A four-state model of the N2–C4 spin correlation in formaldazine, bounded by hand

Formaldazine, C₂H₄N₂, is the planar all-trans zigzag CH₂–N–N–CH₂, numbered 1 to 4 in that order. Its chain bonds lie in the yz plane at ±30° to +y, with the even atoms towards +z, and all its angles are 120°. Its bonds, and their symmetric copies, are C1–N2 = 1.27, N2–N3 = 1.37 and C–H = 1.09 Å. Take the Coulomb Hamiltonian Ĥ of 4 π electrons (26 more are frozen) in 4 orbitals: π₁² π₂² of Hartree–Fock (RHF) in cc-pVDZ, and the 2 virtual π combinations closest to the STO-3G space. A is the N2–C4 spin correlation, the scalar product of the π spins on the two atoms, averaged over its C₂h images. Atomic orbitals are the valence STO-3G functions, projected on the active orbitals and Löwdin-orthogonalized.

Keep only the RHF determinant Φ and the normalized parts π₂² → π₃² of ĤΦ, π₁ π₂ → π₃ π₄ of AΦ and π₂² → π₄² of ĤΦ. In that order, rounding defines a finite model. With rows separated by semicolons, the energy above Φ's, in 0.01 Eh, is
H = [0, 9, −5, 8; 9, 64, 13, 16; −5, 13, 91, −10; 8, 16, −10, 87],
and A = −0.0006 + 0.01B, with
B = [0, −8, 11, 9; −8, 0, 3, 8; 11, 3, −10, −13; 9, 8, −13, −33].
Enclose ⟨B⟩ in the lowest eigenvector ψ of H, whose eigenvalue is E₀. Bounds are rounded outwards.

The bounds on s² and 2sΔ, and the second proof's energy U, are rounded up before they are used. Widths and the percentage come from the printed numbers.

Without its first row and column, H has Gershgorin discs that start at 64 − 13 − 16 = 35, 91 − 13 − 10 = 68 and 87 − 16 − 10 = 61. By interlacing, its second eigenvalue is at least β = 35. The discs of B give −63 ≤ B ≤ 28. A trial vector with mean energy U and variance σ² is within an angle of ψ whose sine s obeys s² ≤ σ²/(σ² + (β − U)²). If B has mean b and variance Δ² in it, splitting ψ along and across it gives b − 2sΔ − s²(b + 63) ≤ ⟨B⟩ ≤ b + 2sΔ + s²(28 − b).

Φ itself has U = b = 0, σ² = 9² + 5² + 8² = 170 and Δ² = 8² + 11² + 9² = 266. So s² ≤ 170/(170 + 35²) ≈ 0.122, 2sΔ ≤ 11.4, and ⟨B⟩ lies in [−20, 15].

First-order perturbation theory gives (1, −9/64, 5/91, −8/87), and 20 times that rounds to v = (20, −3, 1, −2). Then v·v = 414, Hv = (−48, −31, −28, −72) and Bv = (17, −173, 227, 209), so U = −751/414 ≈ −1.8140, σ² = 9233/414 − U² ≈ 19.011, b = 668/414 ≈ 1.614 and Δ² = 125428/414 − b² ≈ 300.4. So s² ≤ 19.011/(19.011 + 36.814²) ≈ 0.0139, 2sΔ ≤ 4.09, and ⟨B⟩ lies in [−3.4, 6.1].

Correcting each entry but the first by its residual over H_ii − U gives (20, −3 + 36.4/65.8, 1 + 26.2/92.8, −2 + 75.6/88.8), and 5 times that rounds to v = (100, −12, 6, −6). Then v·v = 10216, Hv = (−186, 114, −50, 26) and Bv = (108, −830, 1082, 924), so U = −20424/10216 ≈ −1.999217, σ² = 50768/10216 − U² ≈ 0.97259, b = 21708/10216 ≈ 2.125 and Δ² = 2725064/10216 − b² ≈ 262.2. So s² ≤ 0.97259/(0.97259 + 36.999²) ≈ 0.000710, 2sΔ ≤ 0.863, and ⟨B⟩ lies in [1.2, 3.1].

A second proof needs no gap. If H + λB − L is positive, its mean in ψ gives λ⟨B⟩ ≥ L − E₀ ≥ L − U, with U = −1.999 from the last v. Each L is just under the lowest eigenvalue of H + λB, found numerically, at the best of 12 round λ of each sign. For λ = 0.05 and L = −1.9 that matrix is [1.9, 8.6, −4.45, 8.45; 8.6, 65.9, 13.15, 16.4; −4.45, 13.15, 92.4, −10.65; 8.45, 16.4, −10.65, 87.25]. Eliminating from the last row up, exactly but shown rounded, leaves [1.0816, 7.0117, −3.4186; 7.0117, 62.8174, 15.1518; −3.4186, 15.1518, 91.1], then [0.9534, 7.5803; 7.5803, 60.2973], and finally 0.9534 − 7.5803²/60.2973 ≈ 0.0004. All pivots are positive, so ⟨B⟩ ≥ (−1.9 + 1.999)/0.05 = 1.98.

For λ = −0.05 and L = −2.153 that matrix is [2.153, 9.4, −5.55, 7.55; 9.4, 66.153, 12.85, 15.6; −5.55, 12.85, 93.653, −9.35; 7.55, 15.6, −9.35, 90.803]. Eliminating from the last row up, exactly but shown rounded, leaves [1.5252, 8.1029, −4.7726; 8.1029, 63.4729, 14.4563; −4.7726, 14.4563, 92.6902], then [1.2795, 8.8473; 8.8473, 61.2182], and finally 1.2795 − 8.8473²/61.2182 ≈ 0.0009. All pivots are positive, so ⟨B⟩ ≤ (−2.153 + 1.999)/(−0.05) = 3.08.

The second proof's interval is 1.7 times narrower than the first proof's best. Together they put ⟨B⟩ in [1.98, 3.08], and this model's ⟨A⟩ in [0.0192, 0.0302]. Diagonalization (uncertified) gives E₀ = −2.015, a second eigenvalue of 50.1 against β = 35, and ⟨B⟩ = 2.532, of whose size the width is 43%. With all ¹Ag states of these orbitals, ⟨A⟩ would be 0.031; the bounds cover neither the truncation nor the rounding.